Lowest energy at 2 flux quanta per cell in a rectangular lattice with plane group pm

A spinless charge in the infinite plane has H = (−i∇ − A)² + V, with

V = 0.1 C₁ − 0.05 C₂ − 0.1 C₃
C₁ = cos y
C₂ = sin y
C₃ = cos x cos y

The coordinates are the phases bᵢ·r of the cell's reciprocal basis, so ∇² = ∂x² + 0.5∂y², with energies in units of ħ²b₁²/2m. Reciprocal vectors G = (h, j) have integer entries, and |G|² = h² + 0.5j². Lengths are in units of 1/b₁. The field B = curl A is uniform, and B times the cell's area is 2π × 2. Bound the bottom E₀ of the spectrum.

Bounds are rounded outwards (lower ones down, upper ones up) unless marked ≈, and the factors exp(−X/2) and √(1 − exp(−X)) below are rounded up. Percentages come from the printed numbers.

The cell's area is 4π²/√0.5, so B ≈ 0.22507908, and without V the Landau levels are (2n + 1)B. Term by term V ≥ −(0.1×1 + 0.05×1 + 0.1×1) = −0.25, and subdividing the cell proves V ≥ v = −0.207. Hence E₀ ≥ B + v ≥ 0.0180. By the diamagnetic inequality, E₀ is also at least its value with no field, which plane waves put above −0.0140. To mix the two, let K = (−i∇ − A)² ≥ B and write H = 0.8K + (0.2K + V). The bracket is at least the bottom of −0.2∇² + V, which plane waves put above −0.0563. So E₀ ≥ 0.8B − 0.0563 ≥ 0.1237, better than either.

Let P project on the lowest Landau level. It turns a wave exp(iG·r) into exp(−X/2) times a unitary, with X = |G|²/2B. These are the waves of V and V²:

wave | G² | sum of coefficients' sizes ≤ | X | exp(−X/2) ≤
C₁ | 0.5 | 1 | 1.1107 | 0.574
C₂ | 0.5 | 1 | 1.1107 | 0.574
C₃ | 1.5 | 1 | 3.3322 | 0.189
C₄ = cos x | 1 | 1 | 2.22 | 0.330
C₅ = cos 2y | 2 | 1 | 4.44 | 0.109
C₆ = sin 2y | 2 | 1 | 4.44 | 0.109
C₇ = cos x cos 2y | 3 | 1 | 6.66 | 0.036
C₈ = cos x sin 2y | 3 | 1 | 6.66 | 0.036
C₉ = cos 2x | 4 | 1 | 8.89 | 0.012
C₁₀ = cos 2x cos 2y | 6 | 1 | 13.3 | 0.002

So ‖PVP‖ ≤ 0.1×0.574 + 0.05×0.574 + 0.1×0.189 = 0.105. Each wave leaks out of the level with amplitude √(1 − exp(−X)), so the squared coupling to higher levels is at most (0.1×0.819 + 0.05×0.819 + 0.1×0.982)² ≤ 0.0489. It's also at most ‖PV²P‖, and
V² = 0.00875 − 0.01 C₄ + 0.00625 C₅ − 0.005 C₆ − 0.01 C₇ + 0.005 C₈ + 0.0025 C₉ + 0.0025 C₁₀
makes that at most 0.00875 + 0.01×0.33 + 0.00625×0.109 + 0.005×0.109 + 0.01×0.036 + 0.005×0.036 + 0.0025×0.012 + 0.0025×0.002 ≤ 0.0139. The two blocks of H are at least B − 0.105 ≥ 0.12007 and 3B + v ≥ 0.46823. The 2×2 matrix with that diagonal and squared coupling 0.0139 gives E₀ ≥ 0.0839, which is no improvement. From above, the level's Gaussian state damps each wave by exp(−X). Centred at (1, 5/6)π, where C₁ ≈ −0.866, C₂ ≈ 0.500 and C₃ ≈ 0.866, it gives E₀ ≤ 0.1853.

The unitaries for (1, 0) and (0, 1) commute up to exp(±2πi × 1/2), so they reduce to 2×2 clock and shift matrices, times phases exp(iθ₁) and exp(iθ₂). Now let P keep N levels. At each θ, Ritz's method gives an upper bound. Any E < (2N + 1)B + v is a lower one if no eigenvalue falls below it on subtracting [PV²P − (PVP)²]/[(2N + 1)B + v − E] (Schur). The best state's energy is stationary in θ, so a grid of half-spacing δ misses it by at most ½Σ|V(G)|(|h| + |j|)²δ² ≈ 0.256δ², an allowance that the lower bounds include.

N | (2N + 1)B + v | E₀ ≥ | E₀ ≤ | width/(B − E₀) | allowance for θ | time
1 | 0.47 | 0.1431 | 0.1604 | 25% | 0.00022 | 0.2 s
2 | 0.92 | 0.1527 | 0.1598 | 10% | 2.4×10⁻⁵ | 0.4 s
4 | 1.82 | 0.15515 | 0.15576 | 0.87% | 2.7×10⁻⁶ | 0.6 s
8 | 3.62 | 0.1553056 | 0.1553144 | 0.013% | 2.7×10⁻⁶ | 0.8 s
32 | 14.42 | 0.1553067 | 0.1553094 | 0.0039% | 2.7×10⁻⁶ | 3.4 s

So 0.1553067 ≤ E₀ ≤ 0.1553094, and the lattice lowers the energy by between 0.0697696 and 0.0697724. The lowest level's upper bound alone finds 93% of the proved 0.0697696. At other fields:

flux quanta | B | E₀ | B − E₀
0 | 0 | [−0.0140, −0.0139] | [0.0139, 0.0140]
1 | 0.11254 | [0.0641, 0.0643] | [0.0482, 0.0485]
2 | 0.22507908 | [0.1553067, 0.1553094] | [0.0697696, 0.0697724]
4 | 0.45016 | [0.3563, 0.3564] | [0.0937, 0.0939]